Lowest level of an octomino with hard, free and attractive walls

· · · A · ·
· · · B C D
E F G H · ·

In the union of these 8 unit squares, a particle has the energy ∫|∇ψ|² + ∮αψ², so that ∂ψ/∂n + αψ = 0 on the boundary. Here α = −0.5 along the left of E; α = 0 (free, or Neumann) along the bottom of EFGH and the right of A; and α = ∞ (hard, ψ = 0) on every other wall. Bound the lowest eigenvalue λ, in the continuum, and decide its sign. Also bound s = ∫ψ² over the wall with α = −0.5, for the normalized ground state.

Bounds are rounded outwards (lower ones down, upper ones up). Gaps and the bounds on s come from the printed numbers.

Along a straight run of squares, the energy per unit probability is at least the lowest level of an interval with the same length and end coefficients.

direction | runs | length | α at the ends | level ≥
along x | A | 1 | 0, ∞ | 2.4674
along x | BCD | 3 | ∞, ∞ | 1.0966
along x | EFGH | 4 | −0.5, ∞ | −0.2293
along y | ABH | 3 | 0, ∞ | 0.2741
along y | C, D | 1 | ∞, ∞ | 9.8696
along y | E, F, G | 1 | 0, ∞ | 2.4674

No square's two runs are cheaper than H's, so slicing gives λ ≥ 0.0448.

From above, try a piecewise bilinear ψ with these corner values:

 ·  ·  ·  0  0  ·  ·
 ·  ·  ·  0  0  0  0
 0  0  0  0  0  0  0
20 12  7  3  0  ·  ·

Summed over A to H, ∫|∇ψ|² = (0 + 0 + 0 + 0 + 1696 + 604 + 190 + 36)/6 = 421 and ∫ψ² = (0 + 0 + 0 + 0 + 3136 + 1108 + 316 + 36)/36 = 383/3. The integral of ψ² is 400/3 where α = −0.5. So λ ≤ 1063/383 ≤ 2.776.

Hersch's method gives each shared edge its own number p, and adds p∫ψ² over that edge to the energy on one side and −p∫ψ² on the other, which changes nothing in total. Each square then separates into intervals with these Robin coefficients at their ends (α at walls), and λ is at least the lowest square's level. The table gives each interval's two coefficients and its ground state, with rounded constants and coordinates measured within the square, and adds up the exact levels, each rounded down.

square | x ends: ground state | y ends: ground state | level ≥
A | (∞, 0): sin(πx/2) | (−1.08, ∞): sinh(0.494(1−y)) | 2.4674 − 0.2439 = 2.2235
B | (∞, 2.765): sin(2.42x) | (−1.886, 1.08): cosh(1.91(1−y) + 0.64) | 5.8669 − 3.6448 = 2.2221
C | (−2.765, 2.787): sinh(2.76(1−x) + 2.8) | (∞, ∞): sin(πy) | −7.6448 + 9.8696 = 2.2248
D | (−2.787, ∞): sinh(2.76(1−x)) | (∞, ∞): sin(πy) | −7.6452 + 9.8696 = 2.2244
E | (−0.5, 0.508): sinh(0.495(1−x) + 2.2) | (0, ∞): cos(πy/2) | −0.2454 + 2.4674 = 2.2220
F | (−0.508, 0.532): sinh(0.494(1−x) + 1.7) | (0, ∞): cos(πy/2) | −0.2444 + 2.4674 = 2.2230
G | (−0.532, 0.603): sinh(0.494(1−x) + 1.2) | (0, ∞): cos(πy/2) | −0.2442 + 2.4674 = 2.2232
H | (−0.603, ∞): sin(1.05(1−x)) | (0, 1.886): cos(1.06y) | 1.1007 + 1.1217 = 2.2224

Hence λ ≥ 2.2220, set by E. Subdividing tightens this. Each row below uses the optimal p on its grid for the lower bound, and Rayleigh–Ritz with piecewise biquadratic functions for the upper one. The best trial state's kinetic energy is 2.77. Graded parts grow as 1:3:5:… from both ends.

parts per side | numbers p | functions | lower | upper | gap/kinetic energy | time
1 | 7 | 25 | 2.2223 | 2.2516 | 1.1% | 7 ms
2 equal | 46 | 115 | 2.2274 | 2.2335 | 0.22% | 10 ms
4 graded | 220 | 487 | 2.2303 | 2.2320 | 0.061% | 30 ms
8 graded | 952 | 1999 | 2.23118 | 2.23164 | 0.017% | 0.1 s
16 graded | 3952 | 8095 | 2.23147 | 2.23160 | 0.0047% | 0.4 s

The attraction is too weak to pull λ below zero, which slicing is the first to prove.

If α = −0.5 is changed to β, the old ground state shows that the new level is at most 2.23160 + (β + 0.5)s.

β | lower | upper | hence
−0.75 | 1.9080 | 1.9081 | s ≤ 1.30
−0.55 | 2.1754 | 2.1757 | s ≤ 1.13
−0.45 | 2.2832 | 2.2835 | s ≥ 1.03
−0.25 | 2.4534 | 2.4540 | s ≥ 0.887

The best biquadratic trial state has s = 1.08.